The one-dimensional exponential model of [He–H–He]⁺

Four electrons on a continuous line repel by w(r) = exp(−r/3), in atomic units. Fixed nuclei of charges 2, 1 and 2 at x = −2, 0 and 2 attract each with v(x) = −2 exp(−|x + 2|/3) − exp(−|x|/3) − 2 exp(−|x − 2|/3). E is the lowest singlet, and E′ the lowest triplet. Nuclear repulsion is not included.

Bounds, including those on v, orbital energies and Onsager's cost, are rounded outwards (lower ones down, upper ones up). Gaps and the percentage recovered come from the printed numbers.

Cutting the line at ±11 with Neumann conditions can only lower E, and v ≥ −0.152 outside. With one, two, three or four electrons out there, their repulsion dropped and the rest bounded as below, the energy is at least −6.580 − 0.152 = −6.732, −5.042 − 2 × 0.152 = −5.346, −2.824 − 3 × 0.152 = −3.280 or −4 × 0.152 = −0.608. So a lower bound for |x| < 11 holds on the whole line, up to −6.732.

At the nuclei, v(0) = −2 exp(−2/3) − 1 − 2 exp(−2/3) = −3.054 and v(2) = −2 exp(−4/3) − exp(−2/3) − 2 = −3.041. Inside the cuts, orbitals 1 to 6 have energies of at least −2.824, −2.493, −2.039, −1.536, −1.183, −0.867. Dropping w gives E ≥ −2 × 2.824 − 2 × 2.493 = −10.634.

Onsager: w is positive definite, so the four electrons with countercharges 1.3, 1 and 1.3 at −2, 0 and 2 have energy ≥ 0, self-terms included. In place of their repulsion, v becomes −0.7 exp(−|x + 2|/3) − 0.7 exp(−|x − 2|/3), at a cost of ½(4 + 1.3² + 1² + 1.3²)w(0) + 2.6w(2) + 1.69w(4) ≤ 5.971. The new levels inside the cuts give E ≥ −2 × 0.707 − 2 × 0.547 − 5.971 = −8.479, recovering 72% of w's effect (about 3.01).

A preliminary trial state gives E ≤ −7.62. Bazley's inequality w ≥ P[P(w + c)⁻¹P]⁻¹P − c holds for any projection P and shift c > 0. If P keeps the orbital products with energy under the cutoff −7.62 + 6c, all others stay at or above −7.62, and a finite matrix gives the bound. Projected singly, the pairs in the orbitals (1,1,2,2), even or odd under exchange, would trade means for harmonic means:
pair | number | ⟨w⟩ | 1/⟨1/(w + 0.1)⟩ − 0.1
(1,1) even | 1 | 0.663 | 0.603
(1,2) odd | 3 | 0.571 − 0.131 ≈ 0.440 | 0.399
(1,2) even | 1 | 0.571 + 0.131 ≈ 0.702 | 0.653
(2,2) even | 1 | 0.553 | 0.443
First order is about −10.634 + 0.663 + 3 × 0.440 + 0.702 + 0.553 ≈ −7.396. The cutoff −7.02 keeps 130 singlets and gives −7.631. The best trial state's main configurations in the first eight orbitals have these uncertified weights.
orbitals | energy | in that matrix's lowest state | in the best trial state
(1,1,2,2) | −2 × 2.824 − 2 × 2.493 = −10.634 | 0.7521 | 0.7508
(1,2,2,3) | −2.824 − 2 × 2.493 − 2.039 = −9.849 | 0.1343 | 0.1335
(1,1,2,4) | −2 × 2.824 − 2.493 − 1.536 = −9.677 | 0.0888 | 0.0899
(1,1,3,3) | −2 × 2.824 − 2 × 2.039 = −9.726 | 0.0085 | 0.0088
(1,2,2,5) | −2.824 − 2 × 2.493 − 1.183 = −8.993 | 0.0055 | 0.0057
(1,2,3,4) | −2.824 − 2.493 − 2.039 − 1.536 = −8.892 | 0.0041 | 0.0041
(1,1,2,6) | −2 × 2.824 − 2.493 − 0.867 = −9.008 | 0.0018 | 0.0019
all others | – | 0.0049 | 0.0053

Rayleigh–Ritz with walls at ±11 gives upper bounds, and gaps are relative to w's effect, 3.01.
c | cutoff | Neumann states | lower | upper | gap | time
0.1 | −7.02 | 130 | −7.6305 | −7.6249 | 0.19% | 70 ms
0.3 | −5.82 | 384 | −7.6279 | −7.6253 | 0.086% | 0.14 s
0.5 | −4.62 | 962 | −7.6270 | −7.6255 | 0.050% | 0.47 s
At the fixed cutoff −5.82, c = 0.015 gives −7.6293, c = 0.15 gives −7.6285, c = 0.3 gives −7.6279 and c = 0.33 gives only the omitted states' −5.82 − 6 × 0.33 = −7.8. Altogether −7.6270 ≤ E ≤ −7.6255.

The same method encloses the other state.
state | bound without w (inside the cuts) | main orbitals and weight | lower | upper | minus E
lowest triplet | −10.180 | (1,1,2,3), 75% | −7.3008 | −7.2996 | [0.3247, 0.3274]

Moving the three nuclei gives:
spacings | nuclear repulsion | that plus E | E′ − E
1, 1 | 4w(1) + 4w(2) = 4.9198 | [−3.9468, −3.9448] | [0.3794, 0.3844]
1.5, 1.5 | 4w(1.5) + 4w(3) = 3.8976 | [−4.3528, −4.3499] | [0.3677, 0.3732]
2, 2 | 4w(2) + 4w(4) = 3.10806 | [−4.5190, −4.5174] | [0.3247, 0.3274]
2.5, 2.5 | 4w(2.5) + 4w(5) = 2.4939 | [−4.5742, −4.5717] | [0.2784, 0.2835]
3.5, 3.5 | 4w(3.5) + 4w(7) = 1.6335 | [−4.5633, −4.5598] | [0.2078, 0.2139]
So along this path the total has a local minimum between (2, 2) and (3.5, 3.5).